Weighted cluster bounds for the t–J model on the chain at n = 1/4

Spin-½ electrons move on an infinite one-dimensional lattice, and the operators c are projected so that no site is doubly occupied. The bonds are j–(j+1). Each site has two bonds.

  H = Σ_bonds [−t T_ij + J(S_i·S_j − (1/4) n_i n_j)],

with T_ij = Σ_σ (c†_iσ c_jσ + h.c.), n_i = n_i↑ + n_i↓ and S_i the spin at i. Here t = 1 and J = 0.5. There are n = 1/4 electrons per site, and e is the ground-state energy per site. How well do clusters of 2 to 10 sites bound e from below?

Bounds are rounded outwards (lower ones down, upper ones up), and a tiny safety margin can shift even round values. Unless stated otherwise, gaps and percentages come from the printed numbers.

Single bonds. First write H as a sum of two-site operators h.
  1 per cell: h = −T_12 + 0.5 S_1·S_2 − 0.125 n_1 n_2. With N = 0 to 2 electrons the lowest levels are 0, −1 and −0.5.
A bond holds N = 1/2 on average, and the cheapest mixture has N = 0 and 1, with weights 1/2 and 1/2, so e ≥ 1/2 × (0) + 1/2 × (−1) = −0.5000.

Upper bounds come from trial states. Uncorrelated sites, filled at random, have energy −1/128. A Fermi sea with one fixed spin direction on each site (a net spin of 0.12 per site) gives e ≤ −0.45015. Matrix-product states of bond dimension 16, 40 and 100 give e ≤ −0.45469, −0.45498 and −0.45503. A gap is the distance from a lower bound to −0.45503, relative to the energy −1/128 + 0.45503 ≈ 0.44722 gained over the uncorrelated sites.

Anderson's clusters. Averaging a ground state over the lattice's symmetries keeps its energy and gives equivalent terms equal means. So if a cluster operator h has the same total coefficient, for each type of term, as one cell of H − μ Σ n_i, then e − 0.25μ = ⟨h⟩, which is at least the lowest level λ of h over all sectors of particle number and Sᶻ. Each bound has its own best μ, and a cluster's means refer to a mixture of the lowest states of h with the right density. The table gives the lower bound on e when each total is shared equally, and when the shares are optimized.
row | sites | bonds | largest sector | equal weights | optimized | gap | seconds
(a) | 0 1 2 | 2 | 6 | −0.53034 | −0.50001 | 10% | <0.1
(b) | 0 1 2 3 | 3 | 12 | −0.53935 | −0.50001 | 10% | <0.1
(c) | 0 1 2 3 4 | 4 | 30 | −0.50239 | −0.47583 | 4.7% | <0.1
(d) | 0 1 2 3 4 5 | 5 | 90 | −0.49254 | −0.46890 | 3.1% | <0.1
(e) | 0 1 2 3 4 5 6 | 6 | 210 | −0.49129 | −0.46728 | 2.7% | 0.2
(f) | 0 1 2 3 4 5 6 7 | 7 | 560 | −0.49281 | −0.46728 | 2.7% | 0.3
(g) | 0 1 2 3 4 5 6 7 8 | 8 | 1680 | −0.48275 | −0.46299 | 1.8% | 0.8
(h) | 0 1 2 3 4 5 6 7 8 9 | 9 | 4200 | −0.47875 | −0.46098 | 1.3% | 5
With equal weights (b) and (f) each lose to some smaller cluster. Optimized, (c) with 5 sites beats every equal-weight row.

Number the sites as listed, from 1. Row (c) has bonds 12 23 34 45. Its optimized weights, at μ = −1.47, round to
  h = −0.38(T_12 + T_45)/2 − 0.62(T_23 + T_34)/2 + 0.22(S_1·S_2 + S_4·S_5)/2 + 0.28(S_2·S_3 + S_3·S_4)/2 − 0.02(n_1 n_2 + n_4 n_5)/2 − 0.105(n_2 n_3 + n_3 n_4)/2 + 0.23(n_1 + n_5)/2 + 0.76(n_2 + n_4)/2 + 0.48 n_3.
With 0, 1, 2, … electrons the lowest levels are about 0.00, −0.108, −0.108, 0.04, 0.40, 1.11. The proved minimum gives e ≥ −0.10836 − 1.47 × 0.25 = −0.47586. A separate certificate, not shown, has less rounded coefficients, and its own minimum over all particle numbers gives −0.47583.

Row (d) has bonds 12 23 34 45 56. Its optimized weights, at μ = −1.56, round to
  h = −0.25(T_12 + T_56)/2 − 0.47(T_23 + T_45)/2 − 0.28 T_34 + 0.17(S_1·S_2 + S_5·S_6)/2 + 0.21(S_2·S_3 + S_4·S_5)/2 + 0.12 S_3·S_4 − 0.005(n_1 n_2 + n_5 n_6)/2 − 0.07(n_2 n_3 + n_4 n_5)/2 − 0.05 n_3 n_4 + 0.18(n_1 + n_6)/2 + 0.56(n_2 + n_5)/2 + 0.82(n_3 + n_4)/2.
The levels are about 0.00, −0.078, −0.080, 0.00007, 0.18, 0.57, 1.19. The proved minimum gives e ≥ −0.07966 − 1.56 × 0.25 = −0.46966. A separate certificate with less rounded coefficients gives −0.46890.

Row (g) has bonds 12 23 34 45 56 67 78 89. In its certificate, at μ = −1.47, h is the sum over rows of the coefficient times the average of the operators.
operators | equal share | mean at equal shares (uncertified) | optimized coefficient, rounded
T_ij, total −1:
  T_12, T_89 | 1/4 | 0.35 | −0.09
  T_23, T_78 | 1/4 | 0.57 | −0.2
  T_34, T_67 | 1/4 | 0.53 | −0.32
  T_45, T_56 | 1/4 | 0.46 | −0.39
S_i·S_j, total 0.5:
  S_1·S_2, S_8·S_9 | 1/4 | −0.0007 | 0.12
  S_2·S_3, S_7·S_8 | 1/4 | −0.01 | 0.16
  S_3·S_4, S_6·S_7 | 1/4 | −0.02 | 0.13
  S_4·S_5, S_5·S_6 | 1/4 | −0.02 | 0.09
n_i n_j, total −0.125:
  n_1 n_2, n_8 n_9 | 1/4 | 0.001 | 0.03
  n_2 n_3, n_7 n_8 | 1/4 | 0.01 | 0.01
  n_3 n_4, n_6 n_7 | 1/4 | 0.02 | −0.055
  n_4 n_5, n_5 n_6 | 1/4 | 0.03 | −0.11
n_i, total 1.47:
  n_1, n_9 | 2/9 | 0.11 | 0.05
  n_2, n_8 | 2/9 | 0.28 | 0.2
  n_3, n_7 | 2/9 | 0.32 | 0.38
  n_4, n_6 | 2/9 | 0.28 | 0.54
  n_5 | 1/9 | 0.27 | 0.3
The levels are about 0.00, −0.069, −0.096, −0.095, −0.074, −0.01, 0.12, 0.33, 0.65, 1.11. The proved minimum gives e ≥ −0.09571 − 1.47 × 0.25 = −0.46321. A separate certificate with less rounded coefficients gives −0.46299. Equal weights let ⟨T_23⟩ exceed ⟨T_12⟩ by 0.22, and the optimum brings both to about 0.46.

Reweighting (g) gains 0.01976, or 71% of its gap at equal weights. By the unrounded bounds of separate runs, reweighting only n_i gives 77% of that gain, only T_ij gives 41%, only n_i n_j gives 27% and only S_i·S_j gives 20%. Reweighting all but n_i gives 71%, all but T_ij gives 88%, all but n_i n_j gives over 99% and all but S_i·S_j gives over 99%.

The gap 0.00796 of (g) splits among the terms of H by the difference of their uncertified means:
term | coefficient per site | mean in the bound | in the best trial state | part of the gap
T_ij | −1 | 0.45685 | 0.44923 | 0.00762
S_i·S_j | 0.5 | −0.00894 | −0.00791 | 0.00052
n_i n_j | −0.125 | 0.01330 | 0.01480 | −0.00019
These approximate parts add up to 0.00795.

Result: −0.46098 ≤ e ≤ −0.45503, a gap of 1.3%. The lower bound comes from row (h), by a separate certificate that is not shown. The best mean-field energy found, −0.45015, is too high by 0.00488 to 0.01083.